Two qubits with XY exchange, and one mode with transverse coupling

With Pauli matrices X, Y, Z and an untruncated oscillator a, in units of a's quantum,
H = 0.5(Z₁ + Z₂) − 0.5(X₁X₂ + Y₁Y₂) + a†a + 0.6(X₁ + X₂)(a + a†).
Bound the ground energy E from below, by sums of squares and by constraints on the ground state's moments.

Bounds are rounded outwards (lower ones down, upper ones up). Gaps and percentages come from the printed numbers, unless stated otherwise.

H is real and commutes with Z₁Z₂(−1)^(a†a) and the relabelling (2 → 1, 1 → 2). A Ritz state with up to 16 quanta gives E ≤ −2.1312158, which is S ≈ 1.13 below the uncoupled level at −1.000. Dropping the square A†A with A = 0.6(X₁ + X₂) + a leaves −0.72 + 0.5(Z₁ + Z₂) − 1.22X₁X₂ − 0.5Y₁Y₂, so E ≥ −2.4400, a gap of 0.27 S.

Any other squares A†A may be dropped too, if what remains acts on the qubits alone. Letting A combine a, a† and qubit operators of the same symmetry gives −2.2021, closing 77% of that gap. Further terms in A, the best pair first, with the runners-up in brackets:
Z₁Z₂a and Z₁Z₂a†: −2.1504, 94% closed (in their place, the pair with Y₁Y₂a would reach about −2.1533 and that with X₁X₂a −2.2002).

Rounded, such a certificate is H = R + Σ Qᵢⱼvᵢ†vⱼ, with Q positive semidefinite and given by its lower triangle:
v = (X₁ + X₂, i(Y₁ + Y₂), X₁Z₂ + Z₁X₂, i(Y₁Z₂ + Z₁Y₂), a, a†, Z₁Z₂a, Z₁Z₂a†),
Q = [0.196; −0.067, 0.095; 0.036, −0.087, 0.095; −0.068, 0.036, −0.067, 0.196; 0.276, −0.031, −0.031, −0.024, 0.482; 0.024, −0.031, 0.031, −0.024, 0, 0.018; −0.024, −0.031, −0.031, 0.276, 0.017, 0, 0.482; −0.024, 0.031, −0.031, 0.024, 0, −0.017, 0, 0.018].
Expanding reproduces H's terms with oscillators, here up to adjoints and relabelling:
X₁a: 0.276 + 0.024 + 0.276 + 0.024 = 0.6
a†a: 0.482 + 0.018 + 0.482 + 0.018 = 1
iY₁a: 0.031 − 0.031 + 0.031 − 0.031 = 0
X₁Z₂a: −0.031 + 0.031 − 0.031 + 0.031 = 0
iY₁Z₂a: 0.024 − 0.024 + 0.024 − 0.024 = 0
Z₁Z₂a†a: 2·0.017 − 2·0.017 = 0
What remains is R = −1.2 + 0.088(Z₁ + Z₂) − 0.936X₁X₂ − 0.608Y₁Y₂ − 0.586Z₁Z₂, whose lowest eigenvalue gives E ≥ −2.159. This short version closes 91% of the first gap.

Allowing every A that is linear in the oscillator is the same as minimizing ⟨H⟩ over moments of degree 2 with all ⟨A†A⟩ ≥ 0, and gives −2.1504. An eigenstate also has ⟨[H, O]⟩ = 0, which that optimum violates. Of the most violated cases, these four gain most, with shares from unrounded bounds:
[H, X₁a] = −0.6 − 0.6X₁X₂ − X₁a + iY₁a + iZ₁Y₂a has the mean 0.061. Imposed alone, it closes 20% of what is left.
[H, X₁X₂a²] = −1.2(X₁a + X₂a) − 2X₁X₂a² + i(X₁Y₂a² + Y₁X₂a²) has the mean 0.11. Imposed alone, it closes 4.4% of what is left.
[H, X₁Z₂a] = −0.6Z₂ − 0.6iX₁Y₂ + iY₂a − X₁Z₂a + iY₁Z₂a − 1.2i(X₁Y₂a² + X₁Y₂a†a) has the mean −0.015. Imposed alone, it closes under 1% of what is left.
[H, iY₁Z₂a] = 0.6(Y₁Y₂ − Z₁Z₂) + X₂a + X₁Z₂a − iY₁Z₂a + 1.2(Y₁Y₂a² + Y₁Y₂a†a − Z₁Z₂a² − Z₁Z₂a†a) has the mean 0.061. Imposed alone, it closes under 1% of what is left.
A ground state has ⟨O†[H, O]⟩ ≥ 0 as well, since O cannot lower its energy. One case limits the fourth moment:
O = a²: ⟨1.2(X₁a†²a + X₂a†²a) + 2a†²a²⟩ ≤ 0.

In the table O runs over the products whose commutator fits the degree, and ⟨Oᵢ†[H, Oⱼ]⟩ is a positive matrix.
constraints | moments | lower bound | gap/S | time
degree 2: squares | 19 | −2.1504 | 0.017 | 10 ms
and [H, O] | 19 | −2.1338 | 0.0023 | 10 ms
and O†[H, O] | 19 | −2.1338 | 0.0023 | 40 ms
degree 4: squares alone | 44 | −2.1504 | 0.017 | 40 ms
and O†[H, O] for O = a² | 44 | −2.1328 | 0.0014 | 30 ms
and [H, O] | 44 | −2.13158 | 3.2e-4 | 30 ms
and O†[H, O] | 44 | −2.1312174* | 1.4e-6 | 80 ms
*Proved, but the solver was too inaccurate to tell whether these constraints give more.
Squares of degree 4 alone gain nothing, as their quartic terms cannot cancel. The solver's residuals are bounded with the ground state's ‖aᵏψ‖ ≤ 1.2ᵏ, which follows from taking those powers for O. Maximizing ⟨H⟩ under the last row's constraints gives E ≤ −2.1293 with no trial state.

With ⟨H⟩ held below the Ritz bound, the sixth row encloses these moments of the equal mixture of ground states:
moment | first row's optimum (uncertified) | proved
⟨Z₁⟩ | −0.169 | [−0.218, −0.213]
⟨X₁X₂⟩ | 0.958 | [0.935, 0.938]
⟨Y₁Y₂⟩ | 0.315 | [0.243, 0.249]
⟨X₁a⟩ | −1.084 | [−1.069, −1.066]
⟨a²⟩ | 1.301 | [1.280, 1.283]
⟨a†a⟩ | 1.257 | [1.235, 1.240]